Closed-form bounds for a benzenoid C₃₄H₂₀ hydrocarbon of eight rings in the Hubbard model

The molecule is C₃₄H₂₀, with the SMILES c1ccc2cc3c(cc2c1)c1ccccc1c1c2ccccc2c2cc4ccccc4cc2c31. Its 34 carbons, numbered in that order, have one π orbital each, and the 41 bonds are 1–2–…–10, 11–12–…–34, 1–10, 4–9, 6–34, 7–11, 11–16, 17–34, 18–23, 24–33 and 26–31. The Hamiltonian is H = −t Σ hᵢⱼ + U Σ nᵢ↑nᵢ↓, where hᵢⱼ = Σσ (c†ᵢσ cⱼσ + h.c.) hops along a bond. Here t = 1 and U = 6, so energies are in units of t.

We bracket E₀, the lowest energy of this finite lattice model with 34 π electrons, from the bond graph and its spectrum. Working figures are rounded, while bounds come from interval arithmetic.

Bounds are rounded outwards (lower ones down, upper ones up), and working figures to the nearest. Gaps and percentages come from the printed bounds.

The graph is bipartite, with the 17 atoms 1, 3, 5, 7, 9, 12, 14, 16, 18, 20, 22, 24, 26, 28, 30, 32 and 34 on one sublattice and 17 on the other, so by Lieb's theorem the ground state has spin 0. Its adjacency matrix A has no zero eigenvalues, and the eigenvalues are ±x, where y = x² solves y¹⁷ − 41y¹⁶ + 758y¹⁵ − … − 2304 = 0. So x = 2.64295, 2.38245, 2.23125, 2.10415, 1.86642, 1.65668, 1.57943, 1.36721, 1.33397, 1.19092, 1.18094, 1.06829, 1, 0.81134, 0.69652, 0.56524 and 0.37984. Dropping the repulsion gives E₀ ≥ −2Σx ≥ −48.116.

At half filling the repulsion equals 3Σ(nᵢ − 1)². Shared equally among each atom's bonds, it leaves 41 dimers, whose lowest states are singlets at w/2 − √(w²/4 + 4), with w the mean of 6/degree over the two ends.

degrees | bonds | w | energy ≥
2 and 2 | 12 | 3 | −1.0000
2 and 3 | 16 | 5/2 | −1.1085
3 and 3 | 13 | 2 | −1.2361

These add up to −45.8053. Give each atom all of its repulsion and half of each hop. Its d neighbours act as one orbital with hopping √d/2, so that star's lowest energy is 1.5 − √(2.25 + d). With 20 of degree 2 and 14 of degree 3, E₀ ≥ −20×0.5616 − 14×0.7913 = −22.3102.

Langer and Mattis's bound splits H − 51 by spin, into two copies of Tσ + 1.5Σsᵢ(nᵢσ − ½), where Tσ is one spin's hopping and sᵢ = 2nᵢ,−σ − 1 = ±1 is conserved. With s the diagonal matrix of those signs, each is at least −½tr√(A² + 2.25 − 1.5(As + sA)). Changing sign on one sublattice reverses only the last term, so by concavity it can be dropped:
E₀ ≥ 51 − tr√(A² + 2.25) ≈ 51 − 2(3.0389 + 2.8153 + 2.6886 + 2.5841 + 2.3945 + 2.2349 + 2.1782 + 2.0296 + 2.0074 + 1.9153 + 1.9091 + 1.8415 + 1.8028 + 1.7054 + 1.6538 + 1.6030 + 1.5473) = −20.8994, and the certified bound is E₀ ≥ −20.900.

For upper bounds, let the two spins fill the negative levels of −A with opposite staggered potentials ±Δ. At Δ = 2.6, with ω = √(x² + Δ²), each eigenvalue ±x contributes −x²/ω to the hopping energy and Δ/ω to the total staggered moment.

x | eigenvalues | ω | x²/ω | Δ/ω
2.64295 | 2 | 3.70745 | 1.88409 | 0.70129
2.38245 | 2 | 3.52648 | 1.60956 | 0.73728
2.23125 | 2 | 3.42615 | 1.45308 | 0.75887
2.10415 | 2 | 3.34476 | 1.32370 | 0.77734
1.86642 | 2 | 3.20055 | 1.08841 | 0.81236
1.65668 | 2 | 3.08295 | 0.89025 | 0.84335
1.57943 | 2 | 3.04214 | 0.82001 | 0.85466
1.36721 | 2 | 2.93756 | 0.63633 | 0.88509
1.33397 | 2 | 2.92224 | 0.60894 | 0.88973
1.19092 | 2 | 2.85977 | 0.49595 | 0.90916
1.18094 | 2 | 2.85563 | 0.48838 | 0.91048
1.06829 | 2 | 2.81092 | 0.40600 | 0.92496
1.00000 | 2 | 2.78568 | 0.35898 | 0.93334
0.81134 | 2 | 2.72365 | 0.24169 | 0.95460
0.69652 | 2 | 2.69168 | 0.18024 | 0.96594
0.56524 | 2 | 2.66073 | 0.12008 | 0.97718
0.37984 | 2 | 2.62760 | 0.05491 | 0.98950

The hopping energy is −25.32120, and the moment per atom is m = 0.872066. Each atom's double occupancy is (1 − mᵢ²)/4, and uneven moments only lower the total, so this spin-density wave's repulsion is at most 51(1 − m²) ≈ 12.21455, and E₀ ≤ −13.106. A self-consistent unrestricted determinant reaches −13.131, with |n↑ − n↓| = 0.89 (1, 2, 3, 5, 8, 10, 12, 13, 14, 15, 19, 20, 21, 22, 25, 27, 28, 29, 30, 32), 0.85 (17, 34) and 0.84 (4, 6, 7, 9, 11, 16, 18, 23, 24, 26, 31, 33) on the atoms in brackets.

A product of singlets puts the six-electron ground state on the hexagons {1, 2, 3, 4, 9, 10}, {11, 12, 13, 14, 15, 16}, {18, 19, 20, 21, 22, 23} and {24, 25, 26, 31, 32, 33} (at most −2.6485 each) and the two-electron one on 5–6, 7–8, 17–34, 27–28 and 29–30 (3 − √13 = −0.6056 each). The other 12 bonds average to zero, so E₀ ≤ −13.621.

With the product of singlets, −20.900 ≤ E₀ ≤ −13.621, a gap of 53% of that state's binding energy from separate atoms. Redoing the closed-form constructions at other U, with Δ retuned (to 0, the free determinant, for U ≤ 2), gives:

U | E₀ ≥ | ≤ spin-density wave | ≤ product of singlets | gap to the best of these
0.5 | −44.109 | −43.865 | −37.928 | 0.56%
1 | −40.566 | −39.615 | −34.212 | 2.4%
2 | −34.676 | −31.115 | −27.817 | 11%
4 | −26.345 | −18.779 | −18.816 | 40%
8 | −17.153 | −10.004 | −10.553 | 63%
16 | −9.690 | −5.092 | −5.472 | 77%